Barta's bound for the XY model on a 16-site fragment of the simple cubic lattice

For 16 spins 1/2, H = Σ (SᵢˣSⱼˣ + SᵢʸSⱼʸ) over 26 bonds: 1–2, 1–9, 2–3, 2–5, 2–10, 3–4, 3–6, 3–11, 4–7, 4–12, 5–6, 5–13, 6–7, 6–14, 7–8, 7–15, 8–16, 9–10, 10–11, 10–13, 11–12, 11–14, 12–15, 13–14, 14–15, 15–16. Bound the lowest energy E with total Sᶻ = 0, and the step from E to the lowest energy with Sᶻ = 1.

Bounds are rounded outwards (lower ones down, upper ones up) unless marked “about”, and the stars' minima are rounded down. Errors and the step's range come from the printed bounds.

Rotating the sublattice {1,3,5,7,10,12,14,16} by π about z (Marshall) makes every exchange element −1/2, so E ≥ min Hψ/ψ for any ψ > 0 on the 12,870 configurations with 8 spins down. If a counts antiparallel bonds, ψ = 1 has Hψ/ψ = −0.5a. As a is at most 26 and averages 26×2×8×8/(16×15) = 208/15, −13 ≤ E ≤ −6.933.

Take ψ = tᵃ with t = 1.14. Exchanging an antiparallel bond's spins adds −½t^(the change in a) to the diagonal energy. The worst configuration at each a:
a | configurations | down spins of the worst | Hψ/ψ
26 | 2 | {2,4,6,8,9,11,13,15} | −½(2t⁻² + 6t⁻⁴ + 8t⁻⁵ + 10t⁻⁶) ≥ −6.902
24 | 4 | {1,3,5,7,8,10,12,14} | −½(t² + 2t⁻² + 2t⁻³ + 6t⁻⁴ + 6t⁻⁵ + 7t⁻⁶) ≥ −7.024
22 | 26 | {1,4,5,6,8,10,11,15} | −½(1 + 2t⁻¹ + 9t⁻² + 2t⁻³ + 5t⁻⁴ + 2t⁻⁵ + t⁻⁶) ≥ −7.743
21 | 40 | {2,4,5,8,9,11,13,15} | −½(t⁵ + t⁻¹ + 5t⁻² + 3t⁻³ + 8t⁻⁴ + 2t⁻⁵ + t⁻⁶) ≥ −7.453
20 | 118 | {2,3,6,8,9,12,13,15} | −½(t² + 2t + 1 + 11t⁻² + 4t⁻³ + t⁻⁴) ≥ −8.168
19 | 160 | {2,4,6,8,9,12,13,14} | −½(2t² + 2t + 1 + 3t⁻¹ + 6t⁻² + t⁻³ + 3t⁻⁴ + t⁻⁵) ≥ −8.050
18 | 488 | {2,3,4,8,9,13,14,15} | −½(4t² + 2 + 4t⁻¹ + 8t⁻²) ≥ −8.432
17 | 776 | {2,3,5,8,9,12,13,15} | −½(t³ + 2t + 8 + 2t⁻¹ + 4t⁻²) ≥ −8.297
16 | 1446 | {1,5,6,7,8,10,11,12} | −½(6t² + 2t + 2 + 2t⁻¹ + 4t⁻²) ≥ −8.455
15 | 1840 | {1,2,6,7,8,10,11,12} | −½(t³ + 3t² + 3t + 6 + t⁻¹ + t⁻²) ≥ −8.224
14 | 2096 | {5…12} | −½(8t² + 4t + 2) ≥ −8.479
13 | 2336 | {1,3,6,8,9,11,12,14} | −½(t⁴ + 2t³ + 5t² + 2t + 3) ≥ −8.216
12 | 1622 | {2,4,5,7,10,12,13,15} | −½(4t³ + 8t²) ≥ −8.162
11 | 936 | {3,4,6…11} | −½(t⁶ + t⁴ + 2t³ + 6t² + t) ≥ −7.893
10 | 638 | {1,5,6,7,9,13,14,15} | −½(2t⁶ + 4t³ + 4t²) ≥ −7.758
9 | 240 | {1,2,3,4,6,7,8,9} | −½(2t⁶ + 2t⁴ + 3t² + 2t) ≥ −6.974
8 | 80 | {1…8} | −½(4t⁶ + 2t⁴ + 2t²) ≥ −7.379
7 | 8 | {1,2,3,5,6,9,10,11} | −½(t⁵ + t⁴ + 2t³ + 3t²) ≥ −5.239
6 | 14 | {1,2,3,4,9,10,11,12} | −½(2t⁶ + 4t⁵) ≥ −6.046
So E ≥ −8.479. Raising t worsens the row a = 14, and lowering it a = 18. Numerically, those values of a hold 13% and 12% of the true state's weight.

For comparison, a star of d bonds with Sᶻ = m has its lowest level at −Δ/4 − ½√((d+1)²/4 + (Δ² − 1)m²) if |m| ≤ (d − 1)/2, where Δ = 0 is the zz coupling. Its polarized states, at Δd/4, lie higher. H is the sum of the stars of 2, 3 and 4 bonds around {1,3,5,7,10,12,14,16}, with the minima −½√(1.5² − 1×0.5²), −4/4 and −½√(2.5² − 1×0.5²), so E ≥ −2×0.708 − 2×1 − 4×1.225 = −8.316.

The eigenvector certifies −7.50810 ≤ E ≤ −7.50809. Barta's and Rayleigh's bounds, each optimized, with parameters counted after symmetry and errors relative to that upper end:
  tᵃ (1 parameter): −8.440 (12%) and −7.356 (2.0%)
  a factor per bond (9 parameters, 0.1 s): −8.201 (9.2%) and −7.414 (1.3%)
  + pairs at distance 2 (19 parameters, 0.3 s): −7.836 (4.4%) and −7.490 (0.24%)
  + all pairs (32 parameters, 0.5 s): −7.713 (2.7%) and −7.5035 (0.061%)
Rayleigh's best t is about 1.149, and at its unrounded value Barta's bound is about −8.6.

With 7 spins down, such functions give [−7.553, −7.3705]. So by them alone the step lies between −7.553 + 7.5035 = −0.0495 and −7.3705 + 7.713 = 0.3425, which doesn't even show its sign. That sector's eigenvector certifies [−7.37388, −7.37387], and the two eigenvectors narrow the difference to [0.13421, 0.13423].